Squares of differential operators for a quartic dispersion

(a) On the line, with p = −i d/dx, let H = p⁴ + 3px²p + (1/2)p² + 3x⁴ − (1/2)x². Enclose E₀, the infimum of ⟨H⟩.
(b) As in (a), with H = p⁴ + 3px²p + p² + 3x⁴ − (1/2)x².
(c) As in (a), with H = p⁴ + 3px²p + 6p² + 3x⁴ − (1/2)x².

Bounds are rounded outwards (lower ones down, upper ones up). Gaps and percentages come from the rounded numbers as printed.

(a) H is real, so take ψ real. Products are reduced by parts: ∫fψψ′ = −½∫f′ψ², ∫fψ′ψ″ = −½∫f′ψ′² and ∫fψψ″ = ∫(½f″ψ² − fψ′²).

The squares
  ‖ψ″ − (3/2)x²ψ + (5/4)ψ‖² = ⟨p⁴ + 3px²p − (5/2)p² + (9/4)x⁴ − (15/4)x² − 23/16⟩
  (3/4)‖x²ψ − (1/2)ψ‖² = ⟨(3/4)x⁴ − (3/4)x² + 3/16⟩
  3‖ψ′ + (9/8)xψ‖² = ⟨3p² + (243/64)x² − 27/8⟩
  (13/64)‖xψ‖² = ⟨(13/64)x²⟩
add up to ⟨H − 37/8⟩, so E₀ ≥ 37/8 = 4.625.

Mixing xψ′ into the squares does better:
  ‖ψ″ + (173/100)x²ψ + (127/50)xψ′ + (121/100)ψ‖² = ⟨p⁴ + (7479/2500)px²p − (124/25)p² + (29929/10000)x⁴ − (2249/250)x² + 18507/10000⟩
  (71/10000)‖x²ψ + (58/71)xψ′ − (133/71)ψ‖² = ⟨(841/177500)px²p + (71/10000)x⁴ − (11/250)x² + 25403/710000⟩
  (13/3550)‖xψ′ − (9/13)ψ‖² = ⟨(13/3550)px²p + 99/23075⟩
  (273/50)‖ψ′ + (341/273)xψ‖² = ⟨(273/50)p² + (116281/13650)x² − 341/50⟩
  (29/1365)‖xψ‖² = ⟨(29/1365)x²⟩
These add up to ⟨H − 1602/325⟩, so E₀ ≥ 1602/325 > 4.929.

The state e^(−2x²/3) has ⟨p⁴⟩ = 4/3, ⟨px²p⟩ = 3/4, ⟨p²⟩ = 2/3, ⟨x⁴⟩ = 27/64 and ⟨x²⟩ = 3/8, so E₀ ≤ 4/3 + 9/4 + 1/3 + 81/64 − 3/16 = 959/192 < 4.995.

So 4.929 ≤ E₀ ≤ 4.995, a gap of 1.9% of the height above the least value of H's Weyl symbol (3.49). Numerically (uncertified) E₀ ≈ 4.9718. On the same scale the lower bounds 4.625 and 4.929 miss it by 9.9% and 1.2%, and the upper by 0.66%.

(b) The squares
  ‖ψ″ − (3/2)x²ψ + (5/4)ψ‖² = ⟨p⁴ + 3px²p − (5/2)p² + (9/4)x⁴ − (15/4)x² − 23/16⟩
  (3/4)‖x²ψ − (1/6)ψ‖² = ⟨(3/4)x⁴ − (1/4)x² + 1/48⟩
  (7/2)‖ψ′ + xψ‖² = ⟨(7/2)p² + (7/2)x² − 7/2⟩
add up to ⟨H − 59/12⟩, so E₀ ≥ 59/12 > 4.916.

Mixing xψ′ into the squares does better:
  ‖ψ″ + (173/100)x²ψ + (127/50)xψ′ + (117/100)ψ‖² = ⟨p⁴ + (7479/2500)px²p − (122/25)p² + (29929/10000)x⁴ − (5709/625)x² + 18571/10000⟩
  (71/10000)‖x²ψ + (58/71)xψ′ − (141/71)ψ‖² = ⟨(841/177500)px²p + (71/10000)x⁴ − (57/1250)x² + 28059/710000⟩
  (13/3550)‖xψ′ − (1/13)ψ‖² = ⟨(13/3550)px²p + 7/23075⟩
  (147/25)‖ψ′ + (17/14)xψ‖² = ⟨(147/25)p² + (867/100)x² − 357/50⟩
  (1/100)‖xψ‖² = ⟨(1/100)x²⟩
These add up to ⟨H − 1704/325⟩, so E₀ ≥ 1704/325 > 5.243.

The state e^(−5x²/8) has ⟨p⁴⟩ = 75/64, ⟨px²p⟩ = 3/4, ⟨p²⟩ = 5/8, ⟨x⁴⟩ = 12/25 and ⟨x²⟩ = 2/5, so E₀ ≤ 75/64 + 9/4 + 5/8 + 36/25 − 1/5 = 8459/1600 < 5.287.

So 5.243 ≤ E₀ ≤ 5.287, a gap of 1.2% of the height above the least value of H's Weyl symbol (3.80). Numerically (uncertified) E₀ ≈ 5.2803. On the same scale the lower bounds 4.916 and 5.243 miss it by 9.6% and 0.98%, and the upper by 0.18%.

(c) The squares
  ‖ψ″ − (3/2)x²ψ + (4/3)ψ‖² = ⟨p⁴ + 3px²p − (8/3)p² + (9/4)x⁴ − 4x² − 11/9⟩
  (3/4)‖x²ψ − (8/9)ψ‖² = ⟨(3/4)x⁴ − (4/3)x² + 16/27⟩
  (26/3)‖ψ′ + (19/26)xψ‖² = ⟨(26/3)p² + (361/78)x² − 19/3⟩
  (8/39)‖xψ‖² = ⟨(8/39)x²⟩
add up to ⟨H − 188/27⟩, so E₀ ≥ 188/27 > 6.962.

Mixing xψ′ into the squares does better:
  ‖ψ″ + (173/100)x²ψ + (127/50)xψ′ + (87/100)ψ‖² = ⟨p⁴ + (7479/2500)px²p − (107/25)p² + (29929/10000)x⁴ − (25431/2500)x² + 20071/10000⟩
  (71/10000)‖x²ψ + (58/71)xψ′ − (51/71)ψ‖² = ⟨(841/177500)px²p + (71/10000)x⁴ − (69/2500)x² + 5559/710000⟩
  (13/3550)‖xψ′ − (20/13)ψ‖² = ⟨(13/3550)px²p + 66/4615⟩
  (257/25)‖ψ′ + (499/514)xψ‖² = ⟨(257/25)p² + (249001/25700)x² − 499/50⟩
  (289/25700)‖xψ‖² = ⟨(289/25700)x²⟩
These add up to ⟨H − 2584/325⟩, so E₀ ≥ 2584/325 > 7.950.

The state e^(−x²/2) has ⟨p⁴⟩ = 3/4, ⟨px²p⟩ = 3/4, ⟨p²⟩ = 1/2, ⟨x⁴⟩ = 3/4 and ⟨x²⟩ = 1/2, so E₀ ≤ 3/4 + 9/4 + 3 + 9/4 − 1/4 = 8.

So 7.950 ≤ E₀ ≤ 8.000, a gap of 0.77% of the height above the least value of H's Weyl symbol (6.51). Numerically (uncertified) E₀ ≈ 7.9874. On the same scale the lower bounds 6.962 and 7.950 miss it by 16% and 0.57%, and the upper by 0.19%.